Three different atoms in a one-dimensional trap

Atoms A, B and C of masses 2, 1 and 6 move on a continuous line, each in a harmonic trap with ħ = ω = 1. Pairs repel by gδ(x − x′), with g(AB) = 1, g(AC) = 1 and g(BC) = 0.5. E is the lowest level of even parity of the internal motion, without the centre of mass's ½.

Bounds are rounded outwards (lower ones down, upper ones up). Gaps come from the printed numbers.

In mass-scaled coordinates this is a plane oscillator, where a pair of reduced mass μ makes a δ line of strength γ = g√μ: 1√(2/3) = 0.81650 for AB, 1√(3/2) = 1.2247 for AC and 0.5√(6/7) = 0.46291 for BC. Each ordering fills a wedge of angle φ, with cos²φ = (2/3) × (3/2)/2² = 1/4 (60.00°) for BAC, cos²φ = (2/3) × (6/7)/1² = 4/7 (40.89°) for ABC and cos²φ = (3/2) × (6/7)/6² = 1/28 (79.11°) for ACB. Free levels are 1, 3, 3, 3, 5, 5, 5, 5, …, and hard cores on all three pairs give 1 + 180°/79.11° in ACB, so 1 ≤ E ≤ 3.276.

In the free state with (0, 0) quanta along and across AB, √π V = 0.81650 + 1.2247 + 0.46291 ≈ 2.504, so first order estimates 1 + 2.504/√π = 2.413.

Weinstein weakens each line by letting it act on only n Hermite modes. With G their free resolvent, each negative eigenvalue of 1/γ + G(ε) is a level lifted above ε. Take ε = 1.88 and the mode exp(−x²/2), which leaves 1.38 for the motion across. On one line G = Γ(−0.44)/2Γ(0.06) = −0.1118113. Between lines √π G = Σⱼ C(2j, j) 4⁻ʲ cos²ʲφ/(2j + 1 − ε):
AB and AC: −1/0.88 + (1/8)/1.12 + (3/128)/3.12 + (5/1024)/5.12 + 0.00107/7.12 + …, so the whole series gives G = −0.5732777
AB and BC: −1/0.88 + (2/7)/1.12 + (6/49)/3.12 + (20/343)/5.12 + (10/343)/7.12 + …, so G = −0.4646539
AC and BC: −1/0.88 + (1/56)/1.12 + (3/6272)/3.12 + 1.42×10⁻⁵/5.12 + 4.45×10⁻⁷/7.12 + …, so G = −0.6320411.
On AB, AC and BC, 1/γ + G = [[1.2247449 − 0.1118113, −0.5732777, −0.4646539], [−0.5732777, 0.8164966 − 0.1118113, −0.6320411], [−0.4646539, −0.6320411, 2.1602469 − 0.1118113]], with eigenvalues −4.1×10⁻⁵, 1.52 and 2.35. Of one free level under 1.88, none can stay, so E ≥ 1.88. At 1.93, [[1.161, −0.536, −0.423], [−0.536, 0.753, −0.597], [−0.423, −0.597, 2.097]] lifts zero of one, too few.

Rayleigh–Ritz with polynomials in each wedge's polar coordinates gives upper bounds. Gaps are relative to the shift from 1, about 0.957.
n | trial functions | lower | upper | gap | time
1 | 7 | 1.880 | 1.962 | 8.6% | 0.12 s
2 | 19 | 1.945 | 1.958 | 1.4% | 0.12 s
4 | 61 | 1.9544 | 1.9570 | 0.27% | 0.11 s
8 | 127 | 1.95624 | 1.95694 | 0.073% | 0.20 s
16 | 271 | 1.95671 | 1.95694 | 0.024% | 0.37 s
32 | 433 | 1.956864 | 1.956937 | 0.0076% | 1.5 s
So 1.956864 ≤ E ≤ 1.956937. Eight modes give 1.663 without AB (whose trial ⟨V⟩ is 0.199), 1.522 without AC (whose trial ⟨V⟩ is 0.262) and 1.751 without BC (whose trial ⟨V⟩ is 0.168).

The same methods enclose the other low levels of this symmetry.
level | free | bounds (lower at n = 8) | all cores hard
second | 3 | [3.218978, 3.218999] | 1 + 180°/60.00° ≈ 4.000 in BAC
third | 3 | [3.579090, 3.579093] | 3 + 180°/79.11° ≈ 5.275 in ACB
fourth | 3 | [3.8124, 3.8139] | 1 + 180°/40.89° ≈ 5.402 in ABC
fifth | 5 | [5.123689, 5.123690] | 1 + 360°/79.11° ≈ 5.551 in ACB
sixth | 5 | [5.202016, 5.202063] | 3 + 180°/60.00° ≈ 6.000 in BAC

Scaling all couplings:
g(AB), g(AC), g(BC) | lower at n = 16 | upper
0.1, 0.1, 0.05 | 1.1352914 | 1.1352926
0.5, 0.5, 0.25 | 1.574296 | 1.574361
2, 2, 1 | 2.41054 | 2.41094
10, 10, 5 | 3.08056 | 3.08073